Closing an energy window from both sides: 8 electrons in 7 orbitals of the formamidinium ion with its N1–C and C–N3 bonds stretched to 1.50 Å

The formamidinium ion (CH₅N₂⁺, SMILES NC=[NH2+], with its heavy atoms numbered from the left), with its N1–C and C–N3 bonds stretched from 1.30 to 1.50 Å. We keep 8 electrons in 7 localized RHF/6-31G orbitals, and freeze the other 16. Filled in the mean field: 1 = σ(N1–C), 2 = σ(C–N3), 3 = π(N1–C), 4 = π(C–N3). Empty: 5 = π*(N1–C–N3), 6 = σ*(N1–C), 7 = σ*(C–N3).

H = Σ h_pq E_pq + ½ Σ (pq|rs)(E_pq E_rs − δ_qr E_ps), where E_pq = a_p†a_q + b_p†b_q, and a and b annihilate up and down electrons. Our bounds are for this finite model, defined by these rounded integrals, with h_pq = h_qp, (pq|rs) = (qp|rs) = (rs|pq) and all others zero. Repulsion integrals under 12 were replaced by their mean field. All energies are in millihartree.
h11 = −4093, h22 = −4093, h33 = −3260, h44 = −3260, h55 = −3249, h66 = −3261, h77 = −3261, h12 = −84, h16 = 44, h17 = −82, h26 = 82, h27 = −44, h34 = −106, h35 = 86, h45 = 86, h67 = 53
(11|11) = 711, (11|22) = 372, (11|33) = 525, (11|44) = 276, (11|55) = 462, (11|66) = 664, (11|77) = 398, (22|22) = 711, (22|33) = 276, (22|44) = 525, (22|55) = 462, (22|66) = 398, (22|77) = 664, (33|33) = 569, (33|44) = 226, (33|55) = 378, (33|66) = 516, (33|77) = 289, (44|44) = 569, (44|55) = 378, (44|66) = 289, (44|77) = 516, (55|55) = 504, (55|66) = 483, (55|77) = 483, (66|66) = 669, (66|77) = 427, (77|77) = 669
(12|12) = 12, (13|13) = 49, (15|15) = 23, (16|16) = 175, (17|17) = 18, (24|24) = 49, (25|25) = 23, (26|26) = 18, (27|27) = 175, (35|35) = 86, (36|36) = 26, (45|45) = 86, (47|47) = 26, (56|56) = 32, (57|57) = 32, (67|67) = 25
(11|16) = 34, (11|17) = −12, (11|26) = −32, (11|27) = 92, (11|34) = 13, (11|35) = 26, (11|45) = −76, (22|16) = −92, (22|17) = 32, (22|26) = 12, (22|27) = −34, (22|34) = 13, (22|35) = −76, (22|45) = 26, (33|16) = 106, (33|26) = −23, (33|27) = 49, (33|35) = 104, (33|45) = −54, (44|16) = −49, (44|17) = 23, (44|27) = −106, (44|35) = −54, (44|45) = 104, (55|16) = −67, (55|27) = 67, (55|34) = 23, (55|35) = −53, (55|45) = −53, (66|16) = 25, (66|26) = −24, (66|27) = 100, (66|34) = 14, (66|35) = 23, (66|45) = −79, (77|16) = −100, (77|17) = 24, (77|27) = −25, (77|34) = 14, (77|35) = −79, (77|45) = 23
(12|16) = −15, (12|17) = 12, (12|26) = −12, (12|27) = 15, (12|67) = −13, (13|36) = 19, (13|56) = 30, (15|36) = 17, (15|56) = −18, (16|27) = −37, (16|34) = −23, (16|35) = 95, (16|45) = 18, (17|67) = −18, (24|47) = −19, (24|57) = −30, (25|47) = −17, (25|57) = 18, (26|67) = 18, (27|34) = 23, (27|35) = −18, (27|45) = −95, (34|35) = −19, (34|45) = −19

We want a narrow window on the energy E of the lowest singlet. Is the lower bound or the trial state more at fault? The variational 2-RDM (two-electron reduced density matrix) lower bound, or bootstrap, is a semidefinite program. Its unknowns are the one- and two-body moments (expectation values), and it minimizes ⟨H⟩ under conditions that the true state meets. The moments that it finds, the minimizer, need not be those of any state. They can be taken real, and averaged over spin rotations and the changes of orbitals' signs that leave H unchanged. We start with the sum rules ⟨N⟩ = 8, ⟨E_pq N⟩ = 8⟨E_pq⟩ and ⟨S²⟩ = 0, and with ⟨O†O⟩ ≥ 0 for every O that removes two electrons (the P condition), adds two (Q) or moves one (G). At each step we try further conditions, going on to larger ones, up to a limit, if none gains much. We shortlist them by their results, and from that list keep the cheapest that gains at least half as much as the best. We then try some larger trial states, and take the smallest that would gain more than that condition did. As if full CI were out of reach, we allow at most 416 coefficients.

For orbital 1, say, n1 = E11, m1 = 2 − n1, S1 is its spin, and z1, s1 and d1 project on zero, single and double occupation. A configuration lists the number of electrons in each orbital. The upper bound comes from a cheap configuration-interaction (CI) trial state, here CI in the configurations 2222000, 1212110, 2121101, 0222020, 2022002, 2220200 and 2202200, at −18350.731. Its main configurations, with their weights rounded down, are 2222000 95.5%, 1212110 1.0%, 2121101 1.0%, 0222020 0.72%, 2022002 0.72%, 2220200 0.52%. We start from the minimizer's likeliest configuration, and add others, now and later, in order of their gains in perturbation theory. Numbers are computed in floating point unless they are called proved. Proved bounds are rounded outwards. Unproved energies and gains can be off by 1 in their last digit, as we round them so that they add up. Working uses the printed numbers, an expectation value given without working uses the unrounded moments, and a 0 may be a small number rounded.

Step 1. P, Q and G give −18375.479, which leaves a gap of 24.748. We show a few of the moments, rounded, in units of 10⁻⁴. We mostly pick ones that differ a lot from the trial state's, or that a test below depends on.
moment | meaning | trial state | minimizer
d7 | σ*(C–N3) doubly occupied | 72 | 118
m3 | holes in π(N1–C) | 206 | 600
n5 | electrons in π*(N1–C–N3) | 411 | 1156
m1n6 | holes in σ(N1–C) times electrons in σ*(N1–C) | 388 | 543
m3n6 | holes in π(N1–C) times electrons in σ*(N1–C) | 100 | 298
S4·S7 | spin correlation of π(C–N3) and σ*(C–N3) | 21 | 56
E61 | an electron from σ(N1–C) to σ*(N1–C) | 0 | 413
Against the trial state, the minimizer changes the terms of H that move no electrons by +49.10. Among the others, it saves most on moving an electron from σ(N1–C) to σ*(N1–C) (−7.99), then an electron from σ(C–N3) to σ*(C–N3) (−7.99), then a pair from π(N1–C) to π*(N1–C–N3) (−7.51).
With K = n5 + n6 + n7 electrons excited, ⟨K(K − 1)⟩/⟨K⟩ would be 1 for double excitations alone. It is 1.00 in the trial state and 1.45 in the minimizer, whose excitations come in larger bunches.

Erdahl's T1 condition is ⟨O†O + OO†⟩ ≥ 0 for any sum O of products of three annihilators. The three-body terms cancel. T2 is like T1, but for products of a creator followed by two annihilators. The negative eigenvalues of the whole T1 matrix, over spin orbitals, add up to −1709 in those units, with most weight on products of the orbitals 136 (11%), 247 (11%), 356 (7%) and 457 (7%). Those of T2 add up to −9191, led by 3†27 (2%), 4†16 (2%), 6†16 (2%) and 7†27 (2%).

To find the numbered tests, we scan thousands of simple inequalities at the minimizer, and pick a few that it breaks, favouring short ones with a large estimated gain.

(1) An odd number of electrons in σ(N1–C), π(N1–C) and σ*(N1–C) leaves a net spin. With Y = m1 + m3 − n6 − 1 and T = S1 + S3 + S6, Y + 2Tz is odd, so its square is at least 1, and averaging over rotations gives 3Y² + 4T² ≥ 3.
⟨Y²⟩ = ⟨1 − m1 − m3 + 3 n6 + 2 z1 + 2 z3 + 2 d6 + 2 m1m3 − 2 m1n6 − 2 m3n6⟩ = 10000 − 345 − 600 + 3(366) + 2(101) + 2(166) + 2(118) + 2(173) − 2(543) − 2(298) = 9587
⟨T²⟩ = ⟨¾ s1 + ¾ s3 + ¾ s6 + 2 S1·S3 + 2 S1·S6 + 2 S3·S6⟩ = ¾(143) + ¾(268) + ¾(129) + 2(−70) + 2(−99) + 2(56) = 179
⟨3Y² + 4T² − 3⟩ = 3(9587) + 4(179) − 30000 = −523, which is impossible. The trial state gives 0.

(2) The spin of π(C–N3) can couple to σ*(C–N3) only while that holds one electron, and S4·S7 is −¾ in a singlet and ¼ in a triplet. So S4·S7 ≤ ¼ s7.
⟨¼ s7 − S4·S7⟩ = ¼(129) − 56 = −23.75, which is impossible. The trial state gives 4.3.

T2′ extends T2 by letting each of its two squares add its own single annihilators, on any of the same orbitals, to O. Three sets in braces give the orbitals for each of O's three factors. Doublet or quartet limits O to that spin. We can ask that a few orbitals have a positive reduced density matrix, with only the electron numbers and spins that the other orbitals can complete. Its higher moments are new unknowns, shared with any other condition on those orbitals.
A condition's cost is its number of Lagrange multipliers: one for an equation or inequality, and r(r + 1)/2 for each spin block with r rows, which makes 3724 for P, Q and G. Its least eigenvalue is that of its matrix at the current minimizer, in the moments' units, with a row for each distinct product of operators. Its gain is the rise in the bound when we add it and solve again. A density matrix has a row for each allowed state. Higher moments are chosen to make the least eigenvalue as large as possible, even where kept conditions share them.
To search for good orbitals for a type of condition, we estimate the gains of many choices, solve with up to three of the most promising, and list the best. Other candidates may just take the orbitals of a numbered test. In all we solve with 11 conditions, and list 6.
condition | cost | least eigenvalue | gain
(1) alone | 1 | – | 0.610
density matrix of {4,7} | 15 | −12 | 0.165
(1) for every choice of orbitals | 35 | – | 1.203
(2) for every choice of orbitals | 42 | – | 0.311
quartet T2 on {1,2,3,4,6,7}†{2,7}{4,7} | 171 | −22 | 1.062
T2′ on {1,2,6}†{3}{1,6} | 231 | −40 | 0.746
We keep (1) alone, and the gap falls to 24.138.

We can also lower the upper bound. The trial state has 9 coefficients, one for each spin-adapted configuration, and we try some with more.
trial state | coefficients | fall in energy
the same CI with 2221100 and 2212100 added | 11 | 5.451
CISD (up to two electrons moved from 2222000) | 91 | 9.639
CI with at most two singly occupied orbitals | 245 | −23.628
multireference CISD (up to two electrons moved from 2222000, 1212110 or 2121101) | 350 | 15.793
We move to the same CI with 2221100 and 2212100 added, at −18356.182, and the gap falls to 18.687.

Step 2.
moment | meaning | trial state | minimizer
d7 | σ*(C–N3) doubly occupied | 69 | 116
m4 | holes in π(C–N3) | 326 | 592
n5 | electrons in π*(N1–C–N3) | 651 | 1133
z2 | σ(C–N3) empty | 69 | 100
E72E54 | electrons from σ(C–N3) to σ*(C–N3) and from π(C–N3) to π*(N1–C–N3) | 1974 | 2231
⟨K(K − 1)⟩/⟨K⟩ is 1.43, against 0.89 in the trial state.

The negative eigenvalues of T1 add up to −1623, led by 247 (13%), 156 (11%), 356 (10%) and 127 (6%). Those of T2 add up to −8622, led by 4†16 (2%), 5†27 (2%), 6†27 (2%) and 7†27 (2%).

(3) W = S2·S7 − S4·S7 vanishes unless σ*(C–N3) has an unpaired electron. If only orbital 2 has one too, W ≥ −¾, and if only 4 has, W ≥ −¼. If both have, W is 0 in the quartet and ±½√3 in the doublets. So, rounding down, W ≥ −⅞ s7.
⟨⅞ s7 + S2·S7 − S4·S7⟩ = ⅞(134) + (−102) − 58 ≈ −43, which is impossible. The trial state gives 1.8.

(4) The spin of σ(C–N3) can't pair fully with π(C–N3) and σ*(C–N3) at once. They have spin j ≤ 1, and its product with a spin ½ is at least −(j + 1)/2. So S2·(S4 + S7) ≥ −s2.
⟨s2 + S2·S4 + S2·S7⟩ = 148 + (−71) + (−102) = −25, which is impossible. The trial state gives 4.6.

We solve with 13 conditions, and list 7.
condition | cost | least eigenvalue | gain
(3) alone | 1 | – | 0.259
(1) for every choice of orbitals | 35 | – | 0.593
density matrix of {2,4,7} | 105 | −3.4 | 1.057
(4) for every choice of orbitals | 105 | – | 0.268
quartet T2 on {1,3,4,5,6}†{1,6}{3,6} | 120 | −26 | 0.868
(3) for every choice of orbitals | 210 | – | 0.603
T2′ on {2,3,4,5,7}†{2}{4,7} | 520 | −29 | 0.979
We keep (1) for every choice of orbitals, and the gap falls to 18.094.

trial state | coefficients | fall in energy
the same CI with 1122011, 1202210 and 2120201 added | 15 | 3.752
CI with no singly occupied orbital (DOCI) | 35 | −32.648
CISD (up to two electrons moved from 2222000) | 91 | 4.188
multireference CISD (up to two electrons moved from 2222000, 1212110 or 2121101) | 350 | 10.342
We move to the same CI with 1122011, 1202210 and 2120201 added, at −18359.934, and the gap falls to 14.342.

Step 3.
moment | meaning | trial state | minimizer
m3 | holes in π(N1–C) | 368 | 588
n5 | electrons in π*(N1–C–N3) | 735 | 1131
z1 | σ(N1–C) empty | 67 | 99
S3·S6 | spin correlation of π(N1–C) and σ*(N1–C) | 25 | 58
E61E53 | electrons from σ(N1–C) to σ*(N1–C) and from π(N1–C) to π*(N1–C–N3) | −1955 | −2204
Against the trial state, the minimizer changes the terms of H that move no electrons by +31.96. Among the others, it saves most on moving two electrons from σ(N1–C) and π(N1–C) to π*(N1–C–N3) and σ*(N1–C) (−5.30), then two electrons from σ(C–N3) and π(C–N3) to π*(N1–C–N3) and σ*(C–N3) (−5.30), then a pair from σ(N1–C) to σ*(N1–C) (−3.86).
⟨K(K − 1)⟩/⟨K⟩ is 1.40, against 0.95 in the trial state.

The negative eigenvalues of T1 add up to −1461, led by 356 (7%), 457 (7%), 156 (7%) and 257 (7%). Those of T2 add up to −7929, led by 6†27 (2%), 7†16 (2%), 6†16 (2%) and 7†27 (2%).

(5) W = S1·S6 − S1·S5 vanishes unless σ(N1–C) has an unpaired electron. If only orbital 6 has one too, W ≥ −¾, and if only 5 has, W ≥ −¼. If both have, W is 0 in the quartet and ±½√3 in the doublets. So, rounding down, W ≥ −⅞ s1.
⟨⅞ s1 + S1·S6 − S1·S5⟩ = ⅞(146) + (−102) − 54 = −28.25, which is impossible. The trial state gives 3.4.

(6) The spin of π(N1–C) can couple to σ*(N1–C) only while that holds one electron. So S3·S6 ≤ ¼ s6.
⟨¼ s6 − S3·S6⟩ = ¼(144) − 58 = −22, which is impossible. The trial state gives 8.1. Mixing in 22/30.1 ≈ 73% of the trial state would repair it, so alone it can close at most that much of the gap.

We solve with 12 conditions, and list 7.
condition | cost | least eigenvalue | gain
(6) alone | 1 | – | 0.174
(5) alone | 1 | – | 0.127
(6) for every choice of orbitals | 42 | – | 0.314
density matrix of {2,4,7} | 105 | −3.3 | 0.474
T2′ on {1,2,7}†{4}{2,7} | 231 | −38 | 0.425
density matrices of {1,3,6}, {2,4,7} and {4,5,7} | 315 | −3.3 | 0.958
quartet T2 on {1,2,3,5,6,7}†{1,5,6}{3,5,6} | 666 | −23 | 0.712
We keep the density matrices of {1,3,6}, {2,4,7} and {4,5,7}, and the gap falls to 13.384.

trial state | coefficients | fall in energy
the same CI with 2202020, 2220002, 0121121 and 1012112 added | 21 | 1.606
the same CI with 2202020, 2220002, 0121121, 1012112, 0202220, 2020202, 1111211, 1211210 and 2111201 added | 32 | 3.329
multireference CISD (up to two electrons moved from 2222000 or 1212110) | 254 | 3.571
CISDT (up to three electrons moved from 2222000) | 255 | 4.362
We move to the same CI with 2202020, 2220002, 0121121 and 1012112 added, at −18361.540, and the gap falls to 11.778.

Step 4. The unit is now 10⁻⁵.
moment | meaning | trial state | minimizer
m4 | holes in π(C–N3) | 3753 | 5715
n5 | electrons in π*(N1–C–N3) | 7356 | 10981
m3n5 | holes in π(N1–C) times electrons in π*(N1–C–N3) | 5587 | 8913
m4n5 | holes in π(C–N3) times electrons in π*(N1–C–N3) | 5587 | 8771
E72E54 | electrons from σ(C–N3) to σ*(C–N3) and from π(C–N3) to π*(N1–C–N3) | 20022 | 22154
⟨K(K − 1)⟩/⟨K⟩ is 1.32, against 0.96 in the trial state.

The negative eigenvalues of T1 add up to −12920, led by 127 (7%), 126 (6%), 257 (6%) and 156 (5%). Those of T2 add up to −63726, led by 5†16 (2%), 5†27 (2%), 1†35 (2%) and 6†27 (2%).

(7) X = m3 + m4 − n5, or 4 less the electrons in π(N1–C), π(C–N3) and π*(N1–C–N3), takes integer values, so X² ≥ X.
⟨X⟩ = ⟨m3 + m4 − n5⟩ = 5700 + 5715 − 10981 = 434
⟨X²⟩ = ⟨m3 + m4 + n5 + 2 z3 + 2 z4 + 2 d5 + 2 m3m4 − 2 m3n5 − 2 m4n5⟩ = 5700 + 5715 + 10981 + 2(1517) + 2(1506) + 2(3323) + 2(286) − 2(8913) − 2(8771) = 292
⟨½X(X − 1)⟩ = ½(292) − ½(434) = −71, which is impossible. The trial state gives 75.

Three-positivity is ⟨O†O⟩ ≥ 0 for every O with terms of degree one and three, with the three-body moments as new unknowns.
We solve with 12 conditions, and list 6.
condition | cost | least eigenvalue | gain
(7) for every choice of orbitals | 35 | – | 0.010
T2′ on {6,7}†{1,2}{6,7} | 336 | −263 | 0.153
density matrices of {1,2,6}, {1,2,7}, {2,3,7} and {2,6,7} | 420 | −12 | 1.093
quartet T2 on {1,2,3,5,6,7}†{1,5,6}{3,5,6} | 666 | −195 | 0.494
quartet T2 on {1,2,3,4,5,6,7}†{2,5,7}{4,5,7} | 903 | −214 | 0.812
three-positivity on {1,2,6} | 1094 | −46 | 0.192
We keep the density matrices of {1,2,6}, {1,2,7}, {2,3,7} and {2,6,7}, and the gap falls to 10.685.

trial state | coefficients | fall in energy
the same CI with 0202220 and 2020202 added | 23 | 0.757
the same CI with 0202220, 2020202, 1211210 and 2111201 added | 27 | 1.303
multireference CISD (up to two electrons moved from 2222000 or 1212110) | 254 | 1.965
CISDT (up to three electrons moved from 2222000) | 255 | 2.756
We move to the same CI with 0202220, 2020202, 1211210 and 2111201 added, at −18362.843, and the gap falls to 9.382.

Step 5.
moment | meaning | trial state | minimizer
m4 | holes in π(C–N3) | 4030 | 5667
n5 | electrons in π*(N1–C–N3) | 7909 | 10827
z1 | σ(N1–C) empty | 703 | 905
S1·S5 | spin correlation of σ(N1–C) and π*(N1–C–N3) | 264 | 394
E72E54 | electrons from σ(C–N3) to σ*(C–N3) and from π(C–N3) to π*(N1–C–N3) | 20615 | 22203
Against the trial state, the minimizer changes the terms of H that move no electrons by +24.42. Among the others, it saves most on moving two electrons from σ(C–N3) and π(C–N3) to π*(N1–C–N3) and σ*(C–N3) (−3.00), then an electron from σ(N1–C) to σ*(N1–C) (−2.88), then an electron from π(C–N3) to π*(N1–C–N3) (−2.81).
⟨K(K − 1)⟩/⟨K⟩ is 1.22, against 0.97 in the trial state.

The negative eigenvalues of T1 add up to −9810, led by 156 (7%), 126 (6%), 356 (6%) and 457 (6%). Those of T2 add up to −47110, led by 5†16 (3%), 5†27 (2%), 1†35 (2%) and 2†45 (2%).

(8) This tests the spins and occupations of σ(N1–C), π*(N1–C–N3) and σ*(N1–C) with the T2′ operators u = a1E15, v = E65a6 and w = m1a5, writing (u,v) for ⟨u†v + vu†⟩.
(u,u) = ⟨m1 − z1 − 2 S1·S5⟩ = 3420 − 905 − 2(394) = 1727
(v,v) = ⟨n6 − d6 − 2 S5·S6⟩ = 3575 − 961 − 2(−410) = 3434
(w,w) = ⟨m1 + 2 z1⟩ = 3420 + 2(905) = 5230
(u,v) = ⟨−¼ m1n6 + S1·S6⟩ = −¼(5103) + (−1073) ≈ −2349
(u,w) = ⟨½ m1 + z1⟩ = ½(3420) + 905 = 2615
(v,w) = ⟨−½ m1n6⟩ = −½(5103) = −2551.5
For O = 4u + 2v − w, (O,O) = 16(1727) + 4(3434) + 5230 + 16(−2349) − 8(2615) − 4(−2551.5) = −1700, which is impossible. The trial state gives 1012. So alone it can close at most 1700/2712 ≈ 63% of the gap.

Braces limit O to some orbitals.
We solve with 22 conditions, and list 9. From a long list like this one we also drop some at random, but never the best of all.
condition | cost | least eigenvalue | gain
(8) alone | 1 | – | 0.010
T2′ on {1,6}†{5}{1,6} | 115 | −84 | 0.019
density matrices of {1,3,5}, {1,4,6}, {1,5,6} and {1,6,7} | 420 | −11 | 0.284
quartet T2 on {1,2,3,4,5,6,7}†{2,5,7}{4,5,7} | 903 | −237 | 0.414
three-positivity on {1,6,7} | 1094 | −41 | 0.067
quartet T2 on {2,3,4,5,7}†{1,4,6,7}{2,4,6,7} | 1275 | −234 | 0.471
T2′ on {1,3,4,5,6,7}†{1,3}{1,6} | 1656 | −110 | 0.183
T1 on {1,2,3,5,6,7} | 2695 | −301 | 0.635
quartet T2 on {2,3,4,5,6,7}†{1,4,5,6,7}{2,4,5,6,7} | 4095 | −296 | 1.099
We keep T1 on {1,2,3,5,6,7}, and the gap falls to 8.747.

trial state | coefficients | fall in energy
the same CI with 2211200 and 1111211 added | 33 | 1.058
multireference CISD (up to two electrons moved from 2222000 or 1212110) | 254 | 0.662
CISDT (up to three electrons moved from 2222000) | 255 | 1.453
multireference CISD (up to two electrons moved from 2222000, 1212110 or 2121101) | 350 | 3.681
We move to the same CI with 2211200 and 1111211 added, at −18363.901, and the gap falls to 7.689.

We stop here, at our limit of five steps.

These five additions cost 3466. Leaving out each addition in turn would lose 0.000, 0.000, 0.829, 0.473 and 0.635. So (1) for every choice of orbitals, for one, could now be dropped. For comparison, with the last trial state, P, Q and G would leave 6.538 with all of T1 at a cost of 6958, or 4.022 with all of T2′ at a cost of 74781.

For the conditions that we kept, the Lagrange multipliers write H as a constant plus terms with nonnegative expectation values (a sum-of-squares certificate, too long to print). Rounding them and the trial state, checking in exact arithmetic and rounding the result outwards proves −18371.590 ≤ E ≤ −18363.900.
Evaluating the certificate in the trial state shows where the remaining gap is, rounded so as to add up: 0.231 in P, 1.871 in Q, 4.227 in G, 0.197 in the density matrices of {1,3,6}, {2,4,7} and {4,5,7}, 0.433 in the density matrices of {1,2,6}, {1,2,7}, {2,3,7} and {2,6,7} and 0.730 in T1 on {1,2,3,5,6,7}. The other conditions have under 0.001 each. Full CI, which is affordable here, gives −18367.325, so 3.424 of the gap is the trial state's own error.